18 free fermions in a polyomino of 15 squares

· · · A B ·
C D E F · ·
· · G · H ·
I J K L M N
· · O · · ·

A to O are unit squares. Spinless fermions fill the lowest 18 levels λₙ of the continuum −∇² in their union, which has hard walls. Bound each level and the total energy. Which level is sin πx sin πy?

Bounds are rounded outwards (lower ones down, upper ones up). Gaps and percentages come from the printed bounds.

With area 15, the Li–Yau bound on the sum is 2π×18²/15 ≥ 135.7. Cutting the region into rectangles, and freeing each side that isn't entirely wall, lowers every level. A rectangle's levels are π² times the sum of (half-waves/length)² along x and y:

piece | size | hard on | levels/π²
AB | 2×1 | left, right, top | (1/2)² + (1/2)² = 1/2; 1 + (1/2)² = 5/4; too high: (1/2)² + (3/2)² = 5/2
CD, IJ | 2×1 | left, bottom, top | (1/4)² + 1 = 17/16; (3/4)² + 1 = 25/16; too high: (5/4)² + 1 = 41/16
EGK | 1×3 | top | 0 + (1/6)² = 1/36; 0 + (1/2)² = 1/4; 0 + (5/6)² = 25/36; 1 + (1/6)² = 37/36; 1 + (1/2)² = 5/4; 0 + (7/6)² = 49/36; too high: 1 + (5/6)² = 61/36
F | 1×1 | right, bottom | (1/2)² + (1/2)² = 1/2; too high: (1/2)² + (3/2)² = 5/2
H | 1×1 | left, right, top | 1 + (1/2)² = 5/4; too high: 1 + (3/2)² = 13/4
L | 1×1 | bottom, top | 0 + 1 = 1; too high: 1 + 1 = 2
M | 1×1 | bottom | 0 + (1/2)² = 1/4; 1 + (1/2)² = 5/4; too high: 0 + (3/2)² = 9/4
N | 1×1 | right, bottom, top | (1/2)² + 1 = 5/4; too high: (3/2)² + 1 = 13/4
O | 1×1 | left, right, bottom | 1 + (1/2)² = 5/4; too high: 1 + (3/2)² = 13/4

Hard partitions raise every level:

piece | size | levels/π²
AB | 2×1 | (1/2)² + 1 = 5/4; 1 + 1 = 2; too high: (3/2)² + 1 = 13/4
CDEF | 4×1 | (1/4)² + 1 = 17/16; (1/2)² + 1 = 5/4; (3/4)² + 1 = 25/16; 1 + 1 = 2; (5/4)² + 1 = 41/16; too high: (3/2)² + 1 = 13/4
G, H, O | 1×1 | 1 + 1 = 2; too high: 1 + 2² = 5
IJKLMN | 6×1 | (1/6)² + 1 = 37/36; (1/3)² + 1 = 10/9; (1/2)² + 1 = 5/4; (2/3)² + 1 = 13/9; (5/6)² + 1 = 61/36; 1 + 1 = 2; (7/6)² + 1 = 85/36; (4/3)² + 1 = 25/9; too high: (3/2)² + 1 = 13/4

Crouzeix–Raviart levels μₙ on triangles of diameter at most h give 1/λₙ ≤ 1/μₙ + (0.1893h)² (Liu). This proves λ₂₀ ≥ 27.8, which lets the Lehmann–Goerisch method turn 19 piecewise polynomial Ritz functions into lower bounds. Level by level, there are four lower bounds and two upper ones:

n | ≥ cut | ≥ enclosing 6×5 box | ≥ Liu | ≥ Lehmann | ≤ Ritz | ≤ partitioned
1 | 0.27 | 0.66 | 6.33 | 6.49828 | 6.49836 | 10.15
2 | 2.46 | 1.49 | 7.43 | 7.60381 | 7.60389 | 10.49
3 | 2.46 | 1.85 | 7.99 | 8.16258 | 8.16265 | 10.97
4 | 4.93 | 2.67 | 9.25 | 9.43600 | 9.43608 | 12.34
5 | 4.93 | 2.86 | 11.41 | 11.55630 | 11.55636 | 12.34
6 | 6.85 | 3.82 | 11.57 | 11.71522 | 11.71527 | 12.34
7 | 9.86 | 4.04 | 12.67 | 12.88264 | 12.88271 | 14.26
8 | 10.14 | 4.64 | 12.97 | 13.17677 | 13.17683 | 15.43
9 | 10.48 | 4.78 | 13.76 | 14.01212 | 14.01220 | 16.73
10 | 10.48 | 5.96 | 14.78 | 15.01414 | 15.01420 | 19.74
11 | 12.33 | 6.02 | 15.73 | 16.00026 | 16.00032 | 19.74
12 | 12.33 | 6.59 | 16.40 | 16.71980 | 16.71989 | 19.74
13 | 12.33 | 7.24 | 17.16 | 17.46306 | 17.46312 | 19.74
14 | 12.33 | 7.41 | 18.50 | 18.85276 | 18.85281 | 19.74
15 | 12.33 | 7.93 | 19.35 | 19.73920 | 19.73922 | 19.74
16 | 12.33 | 8.43 | 21.66 | 22.20903 | 22.20940 | 23.31
17 | 13.43 | 8.78 | 22.47 | 23.05091 | 23.05133 | 25.30
18 | 15.42 | 10.14 | 23.23 | 23.84953 | 23.85039 | 27.42

Below, bracketing sums the cut and partitioned columns, and the finer Liu row and the last row sum theirs. The other rows are separate runs. Rows with a polynomial degree use Lehmann–Goerisch and Ritz, on meshes that are plain or graded towards the re-entrant corners. Liu's totals are compared with the last upper bound.

method | size | total ≥ | total ≤ | gap/upper | time
bracketing | 10 and 6 pieces | 165 | 310 | 47% | –
Liu, h = 0.50 | 328 edges | 209.0 | – | 22% | 60 ms
Liu, h = 0.13 | 5632 edges | 262.6 | – | 2.0% | 0.8 s
degree 2 | 89 functions | no bound, as Ritz value 19 is 31.23 | 297.9 | – | 9 ms
degree 3 | 223 functions | 259 | 271 | 4.4% | 40 ms
degree 3, graded | 1243 functions | 266.9 | 268.3 | 0.52% | 0.1 s
degree 5, graded | 6471 functions | 267.9424 | 267.9451 | 0.0010% | 0.9 s

The function sin πx sin πy vanishes on every grid line, so 2π² = 19.739… is an exact level. Only the enclosure of λ₁₅ contains it, so it is that level, and simple. It has 15 nodal domains, which is all that Courant's theorem allows.